Casimir bounds for spins 2 on an 11-site fragment of the face-centred cubic lattice

All 11 sites have spin s = 2. H = Σ J Sᵢ·Sⱼ over 26 bonds:
J = 1 on 1–2, 1–3, 1–4, 1–5, 1–6, 2–4, 2–6, 2–7, 3–5, 3–6, 3–8, 4–6, 4–9, 5–6, 5–10, 6–7, 6–8, 6–9, 6–10, 6–11, 7–9, 7–11, 8–10, 8–11, 9–11, 10–11
Bound E₀, the lowest of its 4.9×10⁷ energies, by splitting H into solvable pieces.

Bounds are rounded outwards (lower ones down, upper ones up). Gaps, the slack and its shares come from the printed numbers.

If H is a sum of pieces, E₀ is at least the sum of their lowest eigenvalues. S(A) sums the spins on the sites A, so S(A)² = Σ s(s+1) + 2Σ Sᵢ·Sⱼ. Two such spins of sizes a and b, coupled to c (written a ⊗ b → c), have S(A)·S(B) = [c(c+1) − a(a+1) − b(b+1)]/2. Images are under the 16 symmetries generated by (3 5)(8 10), (2 3)(4 5)(7 8)(9 10) and (1 11)(2 7)(3 8)(4 9)(5 10).

Minimizing each bond, E₀ ≥ −26×2×(2 + 1) = −156. That would need S₆·S(1…5,7…11) = −10×6 = −60, below its minimum −42.

A star is a site with some of its neighbours. A linear program shares the couplings among stars:
  0.5 S₆·S(1…5,7…11) ≥ −0.5×2×(20 + 1) = −21
  0.5 S₁·S(2…6) ≥ −0.5×2×(10 + 1) = −11; likewise S₁₁·S(6…10)
  0.5 S₂·S(1,4,6,7) ≥ −0.5×2×(8 + 1) = −9 [8 images]
Pairs in several pieces get their full J: 2×0.5 = 1 on 1–2, 1–6, 2–4, 2–6, 2–7 (and pairs equivalent by symmetry). So E₀ ≥ −21 − 2×11 − 8×9 = −115. No weights do better: ⟨Sᵢ·Sⱼ⟩ = −4.5 on 1–2; −4 on 1–6, 2–4; −4.25 on 2–6; −5.25 on 2–7 (and images) obeys all such inequalities at this energy. But it makes S(1,2,4,6)² = 24 + 2×(−2×4.5 − 2×4 − 2×4.25) = −27, below its minimum 0.

Adding triangles and tetrahedra:
  0.25 S(1,2,4,6)² ≥ 0; likewise S(1,3,5,6)², S(6,7,9,11)² and S(6,8,10,11)²
  0.25 S(1,2,4)² ≥ 0; likewise S(1,3,5)², S(7,9,11)² and S(8,10,11)²
  0.25 S(2,6,7)² ≥ 0; likewise S(3,6,8)², S(4,6,9)² and S(5,6,10)²
  0.5 S₂·S₇ ≥ −0.5×2×(2 + 1) = −3; likewise S₃·S₈, S₄·S₉ and S₅·S₁₀
Pairs in several pieces get their full J: 2×0.5 = 1 on 1–2, 1–6, 2–4, 2–6, 2–7 (and pairs equivalent by symmetry). Subtract the squares' s(s+1) terms, 10×6 = 60. So E₀ ≥ −4×3 − 60 = −72. Bicliques such as S(1,6)·S(2,3,4,5) gain nothing.

S(A)², S(B)² and S(A)·S(B) commute, so mixed pieces are solvable too, bonded or not:
  0.136 S₁·S(2…6) + 0.022 S(2…6)² is least at 2 ⊗ 6 → 4: 0.136×(−14) + 0.022×42 = −0.98 [2 images]
  −0.092 S₁·S(6…10) + 0.014 S(6…10)² is least at 2 ⊗ 6 → 8: −0.092×12 + 0.014×42 = −0.516 [2 images]
  −0.066 S₂·S(3,6,8,9,11) + 0.022 S(3,6,8,9,11)² is least at 2 ⊗ 3 → 5: −0.066×6 + 0.022×12 = −0.132 [16 images]
  0.11 S₁·S(2,3,4,5) + 0.02 S(2,3,4,5)² is least at 2 ⊗ 5 → 3: 0.11×(−12) + 0.02×30 = −0.72 [2 images]
  0.412 S₂·S(1,4,6,7) + 0.083 S(1,4,6,7)² is least at 2 ⊗ 4 → 2: 0.412×(−10) + 0.083×20 = −2.46 [8 images]
  −0.034 S₂·S(3,5,6,9) + 0.011 S(3,5,6,9)² is least at 2 ⊗ 3 → 5: −0.034×6 + 0.011×12 = −0.072 [8 images]
  −0.03 S₁·S(6,7,9) + 0.01 S(6,7,9)² is least at 2 ⊗ 3 → 5: −0.03×6 + 0.01×12 = −0.06 [4 images]
Pairs in several pieces get their full J: 0.412 + 0.166 + 0.136 + 0.11 + 4×0.044 = 1 on 1–2; 4×0.166 + 0.136 + 8×0.044 − 2×0.03 − 0.092 = 1 on 1–6; 0.166 + 2×0.044 − 0.03 − 2×0.066 − 0.092 = 0 on 1–7; 3×0.044 + 0.04 + 0.028 − 2×0.034 − 2×0.066 = 0 on 2–3; 2×0.412 + 0.044 + 0.04 + 0.028 + 2×0.022 + 0.02 = 1 on 2–4; 0.412 + 2×0.166 + 7×0.044 + 0.028 + 3×0.022 + 0.02 − 0.034 − 2×0.066 = 1 on 2–6; 2×0.412 + 4×0.044 = 1 on 2–7; 2×0.044 + 2×0.022 − 2×0.066 = 0 on 2–8; 2×0.166 − 2×0.034 − 4×0.066 = 0 on 2–9 (and pairs equivalent by symmetry). Subtract the squares' s(s+1) terms, 5.408×6 = 32.448. So E₀ ≥ −2×0.98 − 2×0.516 − 16×0.132 − 2×0.72 − 8×2.46 − 8×0.072 − 4×0.06 − 32.448 = −59.488.

Any state's mean energy bounds E₀ from above. A collinear state with 4…8 down frustrates 1–2, 1–3, 4–6, 5–6, 6–7, 6–8, 9–11, 10–11 and gives −18×4 + 8×4 = −40. In a coupled state Sᵢ acts as gᵢS(A) (projection theorem), with g = 1 at first. Joining A to B adds the energy K times the product S(A)·S(B), where K = Σ J gᵢgⱼ over the bonds between them:
  Align S(1,11) to 4: g = 1/2.
  Align S(2,9) to 4: g = 1/2.
  Align S(3,10) to 4: g = 1/2.
  Align S(4,7) to 4: g = 1/2.
  Align S(5,8) to 4: g = 1/2.
  S(3,10) with S(5,8), 4 ⊗ 4 → 0: product (0 − 20 − 20)/2 = −20, K = 4×1×(1/2)×(1/2) = 1, energy −20.
  S(1,11) with S₆, 4 ⊗ 2 → 2: product (6 − 20 − 6)/2 = −10, K = 2×1×(1/2) = 1, energy −10.
  S(2,9) with S(4,7), 4 ⊗ 4 → 0: product (0 − 20 − 20)/2 = −20, K = 4×1×(1/2)×(1/2) = 1, energy −20.
So E₀ ≤ −2×20 − 10 = −50, with S = 2 carried by S(1,6,11).

method | certified E₀ | relative gap to −53.481
26 bonds | ≥ −156.000 | 192%
+ 1153 stars | ≥ −115.000 | 115%
+ 24 triangles and tetrahedra | ≥ −72.000 | 35%
+ 60 bicliques | ≥ −72.000 | 35%
42 pieces as above | ≥ −59.488 | 11%
best mixed pieces found on pairs, ≤ 6 connected sites, stars or bicliques (0.1 s) | ≥ −59.407 | 11%
SDP, ⟨O†O⟩ ≥ 0 for O linear in the spins (10 moments, <0.1 s) | ≥ −66.001 | 23%
SDP, O quadratic (169 moments, 0.2 s) | ≥ −55.635 | 4.0%
collinear | ≤ −40.000 | 25%
coupled | ≤ −50.000 | 6.5%
matrix-product state (80 multiplets kept, S = 0, 3 s) | ≤ −53.481 | 0

Uncertified ⟨Sᵢ·Sⱼ⟩, averaged over images, in the matrix-product state (coupled state in brackets): −2.32 (0.00) on 1–2, −0.29 (−5.00) on 1–6, −2.48 (−5.00) on 2–4, −0.68 (0.00) on 2–6, −4.74 (−5.00) on 2–7. The last split's slack, −53.481 + 59.488 = 6.007, divides among its pieces by how far their means in that state (from unrounded correlations) exceed their minima:
piece | mean | minimum | share with images
−0.066 S₂·S(3,6,8,9,11) + 0.022 S(3,6,8,9,11)² | 0.007 | −0.132 | 37%
0.412 S₂·S(1,4,6,7) + 0.083 S(1,4,6,7)² | −2.226 | −2.46 | 31%
−0.034 S₂·S(3,5,6,9) + 0.011 S(3,5,6,9)² | 0.016 | −0.072 | 12%
−0.092 S₁·S(6…10) + 0.014 S(6…10)² | −0.33 | −0.516 | 6%
0.136 S₁·S(2…6) + 0.022 S(2…6)² | −0.81 | −0.98 | 6%
0.11 S₁·S(2,3,4,5) + 0.02 S(2,3,4,5)² | −0.59 | −0.72 | 4%
−0.03 S₁·S(6,7,9) + 0.01 S(6,7,9)² | 0.002 | −0.06 | 4%